Ground-state bootstrap of two coupled Kerr oscillators with two-photon driving

Bosonic modes a and b have, with no cut-off on the number of quanta,
  H = a†²a² − a†a − 0.5(a†² + a²) + b†²b² − b†b − 0.5(b†² + b²) − 0.25(a†²b + b†a²).
Bound its lowest eigenvalue E₀ on both sides.

Bounds, including derived ones, are rounded outwards (lower ones down, upper ones up). Widths and growth factors come from the printed numbers, and keep two significant digits.

Means are taken in a ground state, averaged over a → −a and complex conjugation, so they are real. The equations of motion are
  [a, H] = 2a†a² − 0.5a†b − a† − a
  [b, H] = 2b†b² − 0.25a² − b† − b
Stationarity, ⟨[O, H]⟩ = 0, gives
  O = b: 2⟨b†b²⟩ − 0.25⟨a²⟩ − 2⟨b⟩ = 0
  O = a²: 4⟨a†a³⟩ − ⟨a†ab⟩ − 2⟨a†a⟩ − 0.5⟨b⟩ − 1 = 0
  O = b²: 4⟨b†b³⟩ − 0.5⟨a²b⟩ − 2⟨b†b⟩ − 1 = 0
  O = b†a²: 4⟨a†b†a³⟩ − 2⟨b†²a²b⟩ + 0.25⟨a†²a²⟩ − ⟨a†b†ab⟩ + ⟨a²b⟩ + ⟨b†a²⟩ − 2⟨a†ab⟩ − 0.5⟨b†b⟩ − ⟨b⟩ = 0
No operator lowers the ground energy, so ⟨O†[H, O]⟩ ≥ 0:
  O = a: −2⟨a†²a²⟩ + 0.5⟨b†a²⟩ + ⟨a²⟩ + ⟨a†a⟩ ≥ 0
  O = a†: 2⟨a†²a²⟩ − 0.5⟨b†a²⟩ − ⟨a²⟩ + 3⟨a†a⟩ − 1 ≥ 0
  O = b: −2⟨b†²b²⟩ + 0.25⟨b†a²⟩ + ⟨b²⟩ + ⟨b†b⟩ ≥ 0
  O = b†: 2⟨b†²b²⟩ − 0.25⟨b†a²⟩ − ⟨b²⟩ + 3⟨b†b⟩ − 1 ≥ 0
  O = a†a: ⟨b†a²⟩ + 2⟨a²⟩ ≥ 0
  O = a†b: 2⟨a†²b†a²b⟩ − 2⟨a†b†²ab²⟩ + 0.25⟨a†b†a³⟩ − 0.5⟨b†²a²b⟩ − ⟨b†a²b⟩ + ⟨a†ab²⟩ + 4⟨a†b†ab⟩ − 2⟨b†²b²⟩ + 0.25⟨b†a²⟩ + ⟨b²⟩ ≥ 0

For a short certificate, H equals −3.64 + v†Gv, where the positive pivots of G's Gaussian elimination show that it is a sum of squares:
  v = (b², a², b†b, a†a, b, b†, 1), G = [0.437, 0, 0, 0, −0.0414, 0, −0.43; 0, 0.609, 0, 0, −0.25, 0, −0.5; 0, 0, 0.563, 0, 0.2184, −0.177, −0.907; 0, 0, 0, 0.391, 0, 0, −0.6955; −0.0414, −0.25, 0.2184, 0, 0.1936, −0.07, −0.108; 0, 0, −0.177, 0, −0.07, 0.0574, 0.285; −0.43, −0.5, −0.907, −0.6955, −0.108, 0.285, 3.5826], pivots ≈ 0.44, 0.61, 0.56, 0.39, 0.0023, 9.8×10⁻⁴, 0.047
So E₀ ≥ −3.64.

By themselves, squares O†O with O above degree 2 add nothing, since their leading terms can't cancel. They count in the rows that impose both ⟨O†O⟩ ≥ 0 and ⟨O†[H, O]⟩ ≥ 0. The table has the least and greatest ⟨H⟩ that the constraints allow, for all O up to a degree, from exactly checked semidefinite duals. The width between them is relative to 0.480, the best upper bound's gain over the best coherent state, whose energy is about −2.586.

constraints | free moments | lower | upper | width | seconds
squares only | 21 | −3.218 | none | — | 0.02
both, degree 2 | 31 | −3.213 | −0.751 | 5.1 | 0.07
both, degree 3 | 69 | −3.109 | −2.104 | 2.1 | 0.4
both, degree 4 | 127 | −3.06625221 | −3.025 | 0.086 | 4
both, degree 5 | 209 | −3.066252017 | −3.066252016 | 2.1×10⁻⁹ | 47

A trial state with 30 oscillator states a mode gives E₀ ≤ −3.066252016. With constraints left out at degree 4, each bound's distance from the opposite end of the best interval, [−3.066252017, −3.066252016], grows by the factor in brackets:

restriction | lower | upper
O above degree 2 only annihilates | −3.144 (×4.0×10⁵) | −2.041 (×25)
O above degree 2 has at most one creation operator | −3.06708 (×4300) | −2.898 (×4.1)
no O above degree 2 mixes modes | −3.0676 (×6900) | −2.686 (×9.2)
⟨O†[H, O]⟩ ≥ 0 only to degree 3, stationarity kept | −3.0662600 (×41) | −3.016 (×1.2)
⟨O†O⟩ only to degree 3 | −3.093 (×1.4×10⁵) | −2.392 (×16)

With ⟨H⟩ at most the trial state's energy, the constraints bound other means, beside uncertified values.

mean of | certified at degree 4 | an optimum with squares only
a†a | [1.36032, 1.36033] | 1.54
b†b | [1.30181, 1.30183] | 1.40
a†²a² | [1.14274, 1.14275] | 1.27
a†² + a² | [2.11113, 2.11115] | 2.04
a†b†ab | [1.73927, 1.73928] | 2.13

The best coherent state, rounded to a = 1.1 and b = 1.1, gives E₀ ≤ −2.577. On the Fock states |1, 0⟩, |1, 1⟩, |1, 2⟩, |1, 3⟩, |3, 1⟩,
  H = [−1, 0, −0.5√2, 0, 0; 0, −2, 0, −0.5√6, −0.5√6; −0.5√2, 0, −1, 0, −0.5√3; 0, −0.5√6, 0, 2, 0; 0, −0.5√6, −0.5√3, 0, 2],
and the vector (0.08, 1, 0.18, 0.26, 0.3) gives E₀ ≤ −2.68. The ratio ⟨a†²a²⟩/⟨a†a⟩² is in [0.6175, 0.6176], so the number distribution is narrower than Poisson's. The covariance of a†a and b†b is negative, in [−0.03165, −0.03159].